Exact dimer ground states of a spin-½ chain with two dimers and a lone spin per cell

Each cell n ∈ ℤ has spins aₙ, bₙ, cₙ, dₙ and fₙ of length ½ (ħ = 1), in that order. With Tₙ = aₙ + bₙ and Uₙ = cₙ + dₙ,

H = D + λV, D = Σₙ [0.5 Tₙ² + 0.5 Uₙ²], V = Σₙ [fₙ·Tₙ + fₙ·Uₙ + 2 bₙ₊₁·Uₙ].

Singlets on these dimers have energy 0. Bracket the range −λ₋ ≤ λ ≤ λ₊ in which no state is lower.

Bounds are rounded outwards (lower ones down, upper ones up), but values after ≈ are rounded to the nearest. Percentages come from the printed bounds.

If C is a spin, or a sum of spins, outside a dimer of total spin T, and has length at most ℓ, then −r T²/2 ≤ C·T ≤ ℓ T²/2, with r = 1 for ℓ = ½ and ℓ + 1 otherwise, the triplet being the worst case. H ≥ 0 as long as each dimer's term in D pays for its terms in λV.

For λ > 0, the terms of V, grouped by dimer, obey fₙ·Tₙ ≥ −Tₙ²/2 and (fₙ + bₙ₊₁)·Uₙ + bₙ₊₁·Uₙ ≥ −(2 + 1) Uₙ²/2, so λ₊ ≥ 1/3. H is also the sum of the translates of

0.225 T₁² + 0.275 T₂² + 0.5 U₁² + λ[f₁·T₁ + f₁·U₁ + 2 b₂·U₁],

which on a₁…b₂ first turns negative at |λ| = 0.4476 for total spin ½, 0.5171 for 3/2 and 1.3577 for 5/2 (and no sooner for any other), so λ₊ ≥ 0.447.

Any state with ⟨λV⟩ < 0 wins once |λ| > ⟨D⟩/|⟨V⟩|. Trial states that gained little or nothing are left out. As a product state that repeats every two cells, couple a₁ with b₁ to a singlet, so that ⟨a₁·b₁⟩ = −3/4; likewise c₁ with f₁; likewise d₁ with b₂; likewise a₂ with f₂; likewise c₂ with d₂. Per cell this has ⟨D⟩ = 3/4 and ⟨V⟩ = −3/2, so λ₊ ≤ 1/2. The best state of a finite run, with singlets and unpolarized lone spins elsewhere, gives λ₊ ≤ 0.4495 on c₁…f₂ (total spin 0). The shares printed above for a₁…b₂ are rounded, so its optimized bound below is higher. Sharing each term among its copies in a cluster, equally or optimally, gives these lower bounds on λ₊:

best cluster tried of each length | equal shares | optimized | short of 0.4495 by | time
a₁…b₂ | 0.438 | 0.4479 | 0.36% | 0.02 s
c₁…f₂ | 0.345 | 0.4494 | 0.022% | 0.05 s

So 0.4494 ≤ λ₊ ≤ 0.4495. The lower bound comes from the row c₁…f₂, and the upper from the finite run c₁…f₂, by separate certificates that are not printed.

For λ < 0, the terms of −V, grouped by dimer, obey −fₙ·Tₙ ≥ −(1/2) Tₙ²/2 and −(fₙ + bₙ₊₁)·Uₙ − bₙ₊₁·Uₙ ≥ −(1 + 1/2) Uₙ²/2, so λ₋ ≥ 2/3. H is also the sum of the translates of

0.2 T₁² + 0.3 T₂² + 0.5 U₁² + λ[f₁·T₁ + f₁·U₁ + 2 b₂·U₁],

which on a₁…b₂ first turns negative at |λ| = 1.4229 for total spin ½, 0.7885 for 3/2, 0.7940 for 5/2 and 1.0000 for 7/2, so λ₋ ≥ 0.788.

As a product state that repeats every cell, couple d₁ + b₂ (spin 1) with a₂ to total spin ½, pointing up, so that, for example, ⟨d₁·a₂⟩ = −1/2, ⟨dᶻ₁⟩ = 1/3 and ⟨aᶻ₂⟩ = −1/6; point c₁, f₁ up. Per cell this has ⟨D⟩ = 7/6 and ⟨V⟩ = 4/3, so λ₋ ≤ 7/8 ≈ 0.8750. Finite runs give λ₋ ≤ 0.8498 on c₁…b₂ (total spin 3/2) and 4/5 on c₁…f₂ (2). The shares printed above for a₁…b₂ are rounded, so its optimized bound below is higher. Clusters give these lower bounds on λ₋:

best cluster tried of each length | equal shares | optimized | short of 0.8 by | time
a₁…b₂ | 0.771 | 0.789 | 1.4% | 0.02 s
c₁…f₂ | 0.561 | 0.7999 | 0.013% | 0.03 s

So 0.7999 ≤ λ₋ ≤ 0.8. The lower bound comes from the row c₁…f₂, and the upper from the finite run c₁…f₂, by separate certificates that are not printed.